Weighted clusters for the spin-1/2 Heisenberg model in a field on the martini lattice with centred nonagons, J = (1, 1, 1, 1), h = 0.8

Spins 1/2 sit on the infinite martini lattice with centred nonagons. Its 2D cell has five sites (A, B, C1 to C3), and C1(−1,1) is C1 shifted by (−1,1) cells. Each cell's 15 bonds form four symmetry classes:
class 1, J₁ = 1: C1–C2, C1–C3, C2–C3 (making triangles)
class 2, J₂ = 1: B–C1(−1,1), B–C2(−1,0), B–C3 (making three-arm stars)
class 3, J₃ = 1: A–C1, A–C1(−1,0), A–C2(−1,0), A–C2(0,−1), A–C3, A–C3(0,−1) (spokes, making a connected net)
class 4, J₄ = 1: A–B, A–B(0,−1), A–B(1,−1) (spokes, making a connected net)
H = Σ J Sᵢ·Sⱼ − h Σ Sᶻᵢ counts each bond once, with h = 0.8 and ħ = 1. Bound the ground-state energy per site, e.

Bounds are rounded outwards (lower ones down, upper ones up), and the levels in the term-by-term sum down. Unless stated otherwise, gaps and percentages come from the printed numbers.

Let c₁, c₂, c₃, c₄ be the means of ⟨S·S⟩ over each class and m(A), m(B), m(C) those of ⟨Sᶻ⟩ over each letter's sites. Then e = 0.6 c₁ + 0.6 c₂ + 1.2 c₃ + 0.6 c₄ − 0.16 m(A) − 0.16 m(B) − 0.48 m(C). Let each bond take the field (4/45)|J| from an A site, (2/15)|J| from a B site and 0.16 |J| from a C site. One bond splits by its total Sᶻ, with levels −0.75, 0.25, 0.09, 0.41 in class 1; −0.25 ± √(0.5² + (1/75)²), 31/300, 119/300 in class 2; −0.25 ± √(0.5² + (8/225)²), 113/900, 337/900 in class 3; −0.25 ± √(0.5² + (1/45)²), 5/36, 13/36 in class 4. Term by term, e ≥ −(3/5) × 0.75 − (3/5) × 0.7502 − (6/5) × 0.7513 − (3/5) × 0.7505 > −2.2520.

Any state bounds e from above. These repeat a unit along the given cell vectors, perhaps with commuting or disjoint gates on top, so that interval arithmetic can evaluate them on the infinite lattice.
optimized unit | repeated by | e ≤
20 unentangled spins | (2,0) (0,2) | −0.4327
ten spins with 30 commuting gates exp(−iθSᶻSᶻ), one a bond, in local axes | (1,0) (1,−2) | −0.5353
one 15-site cluster | (1,1) (1,−2) | −0.5311
one 15-site cluster joined by three 4-site gates | (1,1) (1,−2) | −0.5519

For Anderson's cluster bound, spread one cell's total couplings, 3 for c₁, 3 for c₂, 6 for c₃, 3 for c₄, −0.8 for m(A), −0.8 for m(B) and −2.4 for m(C), over the matching terms in a cluster, to make an operator W. Averaged over its symmetry copies, ⟨W⟩ = 5e in the ground state, so e ≥ λ/5 for its lowest eigenvalue λ. The weights can be tuned, and other terms added with weights that cancel over equivalent places, since neither changes that average. These are six of 50 clusters tried with tuned weights, each the best trade-off of bound and simplicity in its size range, except V, picked as a weaker contrast:
I, C1 with its five neighbours: C1, B(1,−1), A, A(1,0), C2, C3
II, C1 with four of its five neighbours and three further sites: C1, C2, C3, A(0,1), A, A(1,0), B, B(1,0)
III, a triangle with seven of its ten neighbours: A, C1, C3, C2, B, B(1,−1), A(1,0), A(0,1), C2(−1,0), C2(0,−1)
IV, a triangle with nine of its ten neighbours: A, C1, C3, C2, B, B(1,−1), A(1,0), A(0,1), C2(−1,0), C2(0,−1), C1(−1,0), C3(0,−1)
V, a class-1 triangle with its six neighbours and three further sites: C1, C2, C3, A, A(1,0), A(0,1), B, B(1,0), B(1,−1), A(1,1), A(1,−1), A(−1,1)
VI, a triangle with its ten neighbours and one further site: A, C1, C3, C2, B(1,0), A(1,0), A(0,1), B, B(1,−1), B(0,−1), C2(−1,0), C2(0,−1), C1(−1,0), C3(0,−1)

The table has certified lower bounds on e, with the number of free weights in brackets. The gap is from a row's best bound to the best trial state's energy, relative to that energy's magnitude, 0.5519.
cluster | sites | bonds by class | equal weights | tuned weights | added pair terms | added three-site terms | gap | seconds
I | 6 | 3+1+4+2 | −0.9435 | −0.7206 (3) | −0.7202 (7) | −0.7084 (13) | 28% | 0.2
II | 8 | 3+2+6+4 | −0.7510 | −0.6922 (6) | −0.6878 (20) | −0.6815 (72) | 23% | 2
III | 10 | 3+4+8+4 | −0.7620 | −0.6571 (9) | −0.6539 (27) | −0.6457 (85) | 17% | 4
IV | 12 | 5+4+10+4 | −0.7545 | −0.6420 (12) | −0.6345 (46) | −0.6257 (183) | 13% | 41
V | 12 | 3+3+6+9 | −0.7689 | −0.6789 (2) | −0.6730 (6) | −0.6702 (11) | 21% | 2
VI | 14 | 5+7+10+7 | −0.7105 | −0.6210 (18) | −0.6164 (72) | not run | 12% | 33
On VI, tuned weights close 56% of the gap from −0.7105 and added pair terms 2.9%. The 10 sites of III beat the 12 of V by 0.0245.

Number the sites of III from 1 to 10. Each row's terms share its weight evenly.
for | terms | equal weight | mean in a ground state of that W | tuned weight
c₁ | 2–3 | 1 | 0.173 | 1.32
c₁ | 2–4, 3–4 | 2 | −0.371 | 1.68
c₂ | 2–6, 3–5 | 1.5 | −0.304 | 2.15
c₂ | 5–9, 6–10 | 1.5 | −0.303 | 0.85
c₃ | 1–2, 1–3 | 1.5 | −0.338 | 2.86
c₃ | 1–9, 1–10 | 1.5 | −0.341 | 1.37
c₃ | 2–7, 3–8 | 1.5 | 0.183 | 1.3
c₃ | 4–7, 4–8 | 1.5 | −0.290 | 0.47
c₄ | 1–5, 1–6 | 1.5 | 0.076 | 2.28
c₄ | 5–8, 6–7 | 1.5 | −0.535 | 0.72
m(A) | 1 | −4/15 | −0.253 | −0.47
m(A) | 7, 8 | −8/15 | 0.218 | −0.33
m(B) | 5, 6 | −0.8 | −0.144 | −0.8
m(C) | 2, 3 | −0.96 | 0.272 | −1.95
m(C) | 4 | −0.48 | −0.188 | −0.41
m(C) | 9, 10 | −0.96 | 0.373 | −0.04
Equal weights let c₃ be −0.341 on 1–9 but 0.183 on the equivalent 2–7. Tuning gives these two terms the weights 0.69 and 0.65, and both means become −0.220 in a mixture of the tuned W's lowest states. For total Sᶻ = −1, 0, 1, 2, 3, W's lowest levels are −3.1618, −3.2850, −3.2856, −3.2095, −2.8542, and no other sector goes below the least of them. With these rounded weights, interval Cholesky factorization proves W ≥ −3.2857, so e ≥ −0.6572. The table's −0.6571 comes from a separate certificate, with the weights tuned to seven decimals.

That optimum still tells apart operators that the lattice makes equivalent. Added terms equalize the sets (a), (b) and (c) in turn, each the best of up to four tried, using five of the 18 further free weights.
set | added terms | mean just before its turn | weight
(a) | Sᶻ₁Sᶻ₅, Sᶻ₁Sᶻ₆ | −0.074 | 0.608
(a) | Sᶻ₆Sᶻ₇, Sᶻ₅Sᶻ₈ | −0.091 | −0.608
(b) | SˣSˣ + SʸSʸ on 1–7, 1–8 | 0.057 | 0.101
(b) | SˣSˣ + SʸSʸ on 7–8 | −0.002 | −0.101
(c) | Sᶻ₁Sᶻ₂, Sᶻ₁Sᶻ₃ | −0.079 | 0.354
(c) | Sᶻ₁Sᶻ₉, Sᶻ₁Sᶻ₁₀ | −0.072 | 0.255
(c) | Sᶻ₂Sᶻ₇, Sᶻ₃Sᶻ₈ | −0.086 | −0.522
(c) | Sᶻ₄Sᶻ₇, Sᶻ₄Sᶻ₈ | −0.085 | −0.087
The 16 earlier weights are now 1.321, 1.679, 2.147, 0.853, 2.745, 1.275, 1.521, 0.459, 2.12, 0.88, −0.534, −0.266, −0.8, −1.94, −0.397, −0.063. With this rounding, W ≥ −3.2754, so e ≥ −0.6551, a gain of 0.0021. With unrounded weights, the three steps bring 39%, 28% and 33% of the gain. The table's −0.6539 comes from a separate certificate, with all 27 free weights tuned to seven decimals.

The best lower bound is the table's entry for VI with added pair terms, whose certificate isn't printed. So −0.6164 ≤ e ≤ −0.5519, which is 0.1192 to 0.1837 below the unentangled state's −0.4327. Diagonalizing 15 sites with periods (1,1) (1,−2) gives an uncertified −0.5895.
uncertified mean | optimum of cluster VI | best trial state | difference × coefficient in e
c₁ | −0.1539 | −0.1788 | −0.0149
c₂ | −0.2773 | −0.0812 | 0.1177
c₃ | −0.1824 | −0.1605 | 0.0263
c₄ | −0.1192 | −0.2057 | −0.0519
m(A) | −0.1598 | −0.3272 | 0.0268
m(B) | 0.1551 | 0.3044 | −0.0239
m(C) | 0.1414 | 0.1743 | −0.0158
The last column adds up to 0.0643, which differs from cluster VI's gap of 0.0645 owing to rounding.

Retuning cluster IV, without added terms, at other values of h gives these bounds, beside some of its uncertified means:
h | e ≥ | m(A) | m(B) | m(C)
0.2 | −0.6106 | −0.03 | 0.02 | 0.04
0.4 | −0.6167 | −0.06 | 0.05 | 0.07
0.6 | −0.6268 | −0.11 | 0.09 | 0.11
1 | −0.6621 | −0.19 | 0.18 | 0.20
1.2 | −0.6871 | −0.21 | 0.21 | 0.23
1.6 | −0.7608 | −0.30 | 0.37 | 0.41
Used as a trial state at another h, the original ground state has energy e + (−0.2 m(A) − 0.2 m(B) − 0.6 m(C))(h − 0.8), which can't be below that row's bound. Since e ≤ −0.5519, h = 1.6 gives 0.2 m(A) + 0.2 m(B) + 0.6 m(C) ≤ (−0.7608 + 0.5519)/(−0.8) ≤ 0.262 and h = 0.2 gives 0.2 m(A) + 0.2 m(B) + 0.6 m(C) ≥ (−0.6106 + 0.5519)/0.6 ≥ −0.098.